A strict-correlation bound on the ground state of five electrons hopping on 12 sites of a Lieb lattice

A finite lattice model has five spin-polarized electrons, at most one per site. The sites are A (1,0), B (1,1), C (0,2), D (1,2), E (1,3), F (0,4), G (1,4), H (2,4), J (1,5), K (1,6), L (2,6), M (1,7):

    A
    B
  C D
    E
  F G H
    J
    K L
    M

The Coulomb pair energy 60/r is rounded to w = 60, 42, 30, 27, 21, 20, 19, 15, 15, 13, 12, 12, 10, 10, 9 at squared distances r² = 1, 2, 4, 5, 8, 9, 10, 16, 17, 20, 25, 26, 36, 37, 49. A trap 3r² around G gives the rounded site energies v = A 48, B 27, C 15, D 12, E 3, F 3, G 0, H 3, J 3, K 12, L 15, M 27. With n_i counting the particles on site i, the Hamiltonian is Ĥ = T + Σ v_i n_i + W, where W is the total repulsion and T hops with amplitude −t = −10 along the bonds AB, BD, CD, DE, EG, FG, GH, GJ, JK, KL, KM. E₀ is its lowest eigenvalue.

Bounds are rounded outwards (lower ones down, upper ones up). Gaps come from the printed numbers.

The pair energies are
   B  C  D  E  F  G  H  J  K  L  M
A 60 27 30 20 15 15 15 12 10 10  9
B    42 60 30 19 20 19 15 12 12 10
C       60 42 30 27 21 19 15 13 12
D          60 27 30 27 20 15 15 12
E             42 60 42 30 20 19 15
F                60 30 42 27 21 19
G                   60 60 30 27 20
H                      42 27 30 19
J                         60 42 30
K                            60 60
L                               42

Upper bounds. Without hopping, the best configuration (list of occupied sites) is ACFHM, with repulsion 27 + 15 + 15 + 9 + 30 + 21 + 12 + 30 + 19 + 19 = 197 and site energy 96, so E₀ ≤ 293. A trial vector from diagonalizing 792 states gives E₀ ≤ 256.91, with ⟨n⟩ = A 0.68, B 0.32, C 0.56, D 0.39, E 0.06, F 0.89, G 0.16, H 0.92, J 0.05, K 0.44, L 0.18, M 0.36 (rounding makes them total 5.01). Gaps are relative to the 36.09 that hopping gains.

Lower bounds. For any potential u, Ĥ = (T + Σ (v_i + u_i) n_i) + (W − Σ u_i n_i). The first part describes free fermions, and is at least the sum of its lowest filled levels, which are rounded down here. The second is classical, and is at least its minimum over the 792 configurations.
1. Take u = 0. The filled levels sum to −19.54 − 6.40 − 3.70 + 3.00 + 6.79 = −19.85. The classical minimum is 197, at ACFHM. So E₀ ≥ 177.15 (gap 221%).
2. Take u = −v, which leaves bare hopping. The filled levels sum to −22.47 − 18.01 − 14.77 − 7.30 + 0.00 = −62.55. The classical minimum is 197 + 96 = 293, at ACFHM. So E₀ ≥ 230.45 (gap 73%).
3. Take the mean field of the trial occupations, Σ_{j≠i} w_ij ⟨n_j⟩, rounded and shifted: u = (0, 52, 35, 58, 88, 21, 97, 17, 77, 28, 32, 8). The filled levels sum to 18.27 + 23.02 + 24.36 + 40.45 + 43.69 = 149.79. The classical minimum is 290 − 322 = −32, at BEGJM. So E₀ ≥ 117.79 (gap 385%).
4. Maximize over u, which is Kohn–Sham theory with the strictly correlated functional, and round: u = (0, 23, 32.5, 40, 54.5, 44.5, 62.5, 44.5, 56, 40, 34, 19). The filled levels sum to 31.63 + 33.12 + 37.06 + 41.84 + 47.45 = 191.10. The classical minimum is 216 − 162 = 54, at ACEJM (tied with ACGLM, ACHJM, ADFHK, BCGLM, BCHJM and BEFLM). So E₀ ≥ 245.10 (gap 33%).

Before u is rounded, mixtures of the free ground states and of the classical minima share one density, A 0.54, B 0.46, C 0.46, D 0.45, E 0.16, F 0.54, G 0.33, H 0.51, J 0.13, K 0.45, L 0.42, M 0.55 (uncertified). The gap of 11.81 has two sources: the trial vector lies 4.06 above step 4's sum of levels and 7.75 above its classical minimum. Eight of the vector's likeliest configurations are
configuration | repulsion W | Σu | W − Σu above its minimum | probability
ACFHK | 217 | 161.5 | 1.5 | 0.120
ADFHK | 223 | 169 | 0 | 0.111
ACFHM | 197 | 140.5 | 2.5 | 0.089
ADFHM | 203 | 148 | 1 | 0.084
BCFHK | 242 | 184.5 | 3.5 | 0.074
BCFHM | 221 | 163.5 | 3.5 | 0.058
ACFHL | 212 | 155.5 | 2.5 | 0.049
ADFHL | 220 | 163 | 3 | 0.042

Changing the hopping, with u optimized anew and each gap relative to that hopping's gain:
t | E₀ ≥, with u = 0 | E₀ ≥, best u | E₀ ≤ | gap
1 | 208.7 | 291.966 | 292.145 | 21%
3 | 206.7 | 284.79 | 287.14 | 40%
10 | 177.1 | 245.10 | 256.91 | 33%
30 | 69.1 | 123.46 | 141.54 | 12%
100 | −362.8 | −311.96 | −293.78 | 3.1%